Ising model on the strained honeycomb lattice, with J₁, J₂, J₃, J₄′ and h

The infinite strained honeycomb lattice has sites (0,0), (0,2), repeated with periods (1,3) and (−1,3), with metric R² = 4x² + y². Each site has a spin σ = ±1, and H = Σ J σᵢσⱼ − Σ h σᵢ, counting each pair once, with couplings labelled by symmetry class.

class | R² | example | pairs per site
1 | 4 | (0,0) to (0,2) | 1/2
2 | 5 | (1,−1) to (0,0) | 1
3 | 13 | (0,0) to (1,3) | 2
4′ | 16 | (0,−4) to (0,0) | 1/2

Bound the ground-state energy per site, E₀, for (J₁, J₂, J₃, J₄′, h) = (3, 1, 1, −1, 8), (−8, 2, 3, 3, 12), (4, 2, 1, 1, 10), (−4, −2, 1, 2, 3) and (4, 1, −1, −1, 1).

With spatial averages M = ⟨σ⟩ and C = ⟨σᵢσⱼ⟩, the energy per site is E = (1/2)J₁C₁ + J₂C₂ + 2J₃C₃ + (1/2)J₄′C₄′ − hM. An inequality that holds in every state of a small cluster can be averaged over all the cluster's symmetry images. That makes it a linear constraint on these moments in any configuration, periodic or not. Below, a, b, c, … are the values on a cluster's sites, in order, and brackets give the classes of their pairs. Each step adds a constraint that the last optimum violates, and minimizes E again. The steps were picked from a wider search, with the final certificate known.

For (3, 1, 1, −1, 8), E = −8M + (3/2)C₁ + C₂ + 2C₃ − (1/2)C₄′. Term by term, E ≥ −13 at the moments (M, C₁, C₂, C₃, C₄′) = (1, −1, −1, −1, 1).
On the pair a (0,0), b (1,3) [in class 3], L₁ = ⟨(1−a)(1−b)⟩ = 1 − 2M + C₃ ≥ 0. It was −2 at the last optimum; now linear programming gives E ≥ −9 at (1, −1, −1, 1, 1).
On (0,0), (0,2) [in class 1], L₂ = ⟨(1−a)(1−b)⟩ = 1 − 2M + C₁ ≥ 0. It was −2; now E ≥ −6 at (1, 1, −1, 1, 1).
On (1,−1), (0,0) [in class 2], L₃ = ⟨(1−a)(1−b)⟩ = 1 − 2M + C₂ ≥ 0. It was −2; now E ≥ −5 at (0, −1, −1, −1, 1).
On the triangle a (1,−1), b (0,0), c (0,2) [bc in class 1; ab in 2; ac in 3], ⟨(a+b+c)²⟩ = 3 + 2C₁ + 2C₂ + 2C₃ ≥ 1, as the sum is odd, so L₄ = 1 + C₁ + C₂ + C₃ ≥ 0. It was −2; now E ≥ −14/3 at (1/3, −1/3, −1/3, −1/3, 1).
The certificate is E + 14/3 = (11/6)L₁ + (4/3)L₂ + (5/6)L₃ + (1/6)L₄ + (1/2)(1 − C₄′), in which no term is negative. From above, a search of periodic cells suggests σ = −1 only where y ≡ 0, 5 mod 9 (6-site cell). Per cell 2 of 3, 4 of 6, 8 of 12 and 0 of 3 pairs are antiparallel, which matches the optimum, so E₀ = −14/3.
Relative to the ordering energy (a uniformly random configuration’s energy minus this one’s), 14/3, the gap went 179%, 93%, 29%, 7.1%, 0, and dropping one constraint reopens it to 71% (L₁), 50% (L₂), 29% (L₃) or 7.1% (L₄). As C₁ = −1/3 − (1/3)L₁ + (2/3)L₂ − (1/3)L₃ + (1/3)L₄, any configuration within ε of E₀ has −1/3 − (2/5)ε ≤ C₁ ≤ −1/3 + 2ε.

For (−8, 2, 3, 3, 12), E = −12M − 4C₁ + 2C₂ + 6C₃ + (3/2)C₄′. With L₁ to L₄, E ≥ −27/2 at (0, 1, −1, −1, −1).
On (1,−1), (0,0), (1,3) [ab in 2; bc in 3; ac in 4′], (a+b+c)² ≥ 1 gives L₅ = 1 + C₂ + C₃ + C₄′ ≥ 0. It was −2; now E ≥ −23/2 at (1/2, 1, 0, 0, −1).
On (0,−4), (0,0) [in class 4′], L₆ = ⟨(1−a)(1−b)⟩ = 1 − 2M + C₄′ ≥ 0. It was −1; now E ≥ −67/6 at (1/3, 1, −1/3, −1/3, −1/3).
The certificate is E + 67/6 = (29/6)L₁ + (5/6)L₃ + (7/6)L₅ + (1/3)L₆ + 4(1 − C₁). Take σ = −1 only where y ≡ 0, 2 mod 9 (6-site cell). Per cell 0 of 3, 4 of 6, 8 of 12 and 2 of 3 pairs are antiparallel, which matches the optimum, so E₀ = −67/6.
Relative to the ordering energy, 67/6, the gap went 21%, 3.0%, 0, and dropping one constraint reopens it to 66% (L₁), 7.5% (L₃), 21% (L₅) or 3.0% (L₆). For general couplings the multipliers are (8J₃ + h − 2J₂ − J₄′)/6 on L₁, (4J₂ − 4J₃ − J₄′ + h)/6 on L₃, (2J₂ + 4J₃ + J₄′ − h)/6 on L₅, (2J₄′ + h − 2J₂ − 4J₃)/6 on L₆ and −J₁/2 on (1 − C₁). Varying h alone, the proof holds for 10 ≤ h ≤ 19. Below 10 the structure is beaten by σ = −1 only where x ≡ 0 mod 2 (4-site cell), with moments (0, 1, −1, −1, 1). Above 19 it is beaten by σ = +1 everywhere, with moments (1, 1, 1, 1, 1).

For (4, 2, 1, 1, 10), E = −10M + 2C₁ + 2C₂ + 2C₃ + (1/2)C₄′. With L₁ to L₆, E ≥ −11/2 at (1/3, −1/3, −1/3, −1/3, −1/3).
On a (1,−1), b (0,0), c (0,2), d (1,3) [bc in 1; ab, cd in 2; ac, bd in 3; ad in 4′], ⟨(a+b+c+d−1)²⟩ = 5 − 8M + 2C₁ + 4C₂ + 4C₃ + 2C₄′ ≥ 1, so L₇ = 2 − 4M + C₁ + 2C₂ + 2C₃ + C₄′ ≥ 0. It was −4/3; now E ≥ −5 at (1/2, 0, 0, 0, 0).
The certificate is E + 5 = (5/4)L₁ + (13/8)L₂ + (5/4)L₃ + (1/8)L₆ + (3/8)L₇. Take σ = −1 only where y ≡ 2 mod 6 (4-site cell). Per cell 1 of 2, 2 of 4, 4 of 8 and 1 of 2 pairs are antiparallel, which matches the optimum, so E₀ = −5.
Relative to the ordering energy, 5, the gap went 10%, 0, and dropping one constraint reopens it to 50% (L₁), 50% (L₂), 50% (L₃), 3.3% (L₆) or 10% (L₇). The simpler choice of σ = +1 everywhere has moments (1, 1, 1, 1, 1), so the certificate's nonzero term is L₇ = 4, and it lies (3/8)·4 = 3/2 above the lower bound.

For (−4, −2, 1, 2, 3), E = −3M − 2C₁ − 2C₂ + 2C₃ + C₄′. With L₁ to L₇, E ≥ −7 at (0, 1, 1, −1, −1).
On the sites of L₄, (a−b+c)² ≥ 1 gives L₈ = 1 − C₁ − C₂ + C₃ ≥ 0. It was −2; now E ≥ −4 at (1, 1, 1, 1, 1).
The certificate is E + 4 = (1/2)L₁ + L₆ + (3/2)L₈ + (1/2)(1 − C₁) + (1/2)(1 − C₂). Take σ = +1 everywhere. Per cell 0 of 1, 0 of 2, 0 of 4 and 0 of 1 pairs are antiparallel, which matches the optimum, so E₀ = −4.
Relative to the ordering energy, 4, the gap went 75%, 0, and dropping one constraint reopens it to 50% (L₆) or 75% (L₈). Dropping just L₁ costs nothing. For general couplings the multipliers are (h − J₄′)/2 on L₁, J₄′/2 on L₆, (4J₃ + J₄′ − h)/2 on L₈, (h − J₁ − 4J₃ − J₄′)/2 on (1 − C₁) and (h − 2J₂ − 4J₃ − J₄′)/2 on (1 − C₂). Varying h alone, the proof holds for 2 ≤ h ≤ 6. Below 2 the structure is beaten by σ = −1 only where y ≡ 0, 5 mod 6 (4-site cell), with moments (0, −1, 1, −1, −1).

For (4, 1, −1, −1, 1), E = −M + 2C₁ + C₂ − 2C₃ − (1/2)C₄′. With L₁ to L₈, E ≥ −11/2 at (0, −1, −1, 1, 1).
On the sites of L₅, (a+b−c)² ≥ 1 gives L₉ = 1 + C₂ − C₃ − C₄′ ≥ 0. It was −2; now E ≥ −9/2 at (0, −1, −1, 1, −1).
The certificate is E + 9/2 = (1/2)L₂ + (1/2)L₉ + (3/2)(1 + C₁) + (1/2)(1 + C₂) + (3/2)(1 − C₃). Take σ = −1 only where y ≡ 0 mod 3 (2-site cell). Per cell 1 of 1, 2 of 2, 0 of 4 and 1 of 1 pairs are antiparallel, which matches the optimum, so E₀ = −9/2.
Relative to the ordering energy, 9/2, the gap went 22%, 0, and dropping one constraint reopens it to 22% (L₉). Dropping just L₂ costs nothing. As C₄′ = −1 − L₉ + (1 + C₂) + (1 − C₃), and C₄′ ≥ −1 always, any configuration within ε of E₀ has −1 ≤ C₄′ ≤ −1 + 2ε.

The searches whose results were kept took 0.5 s.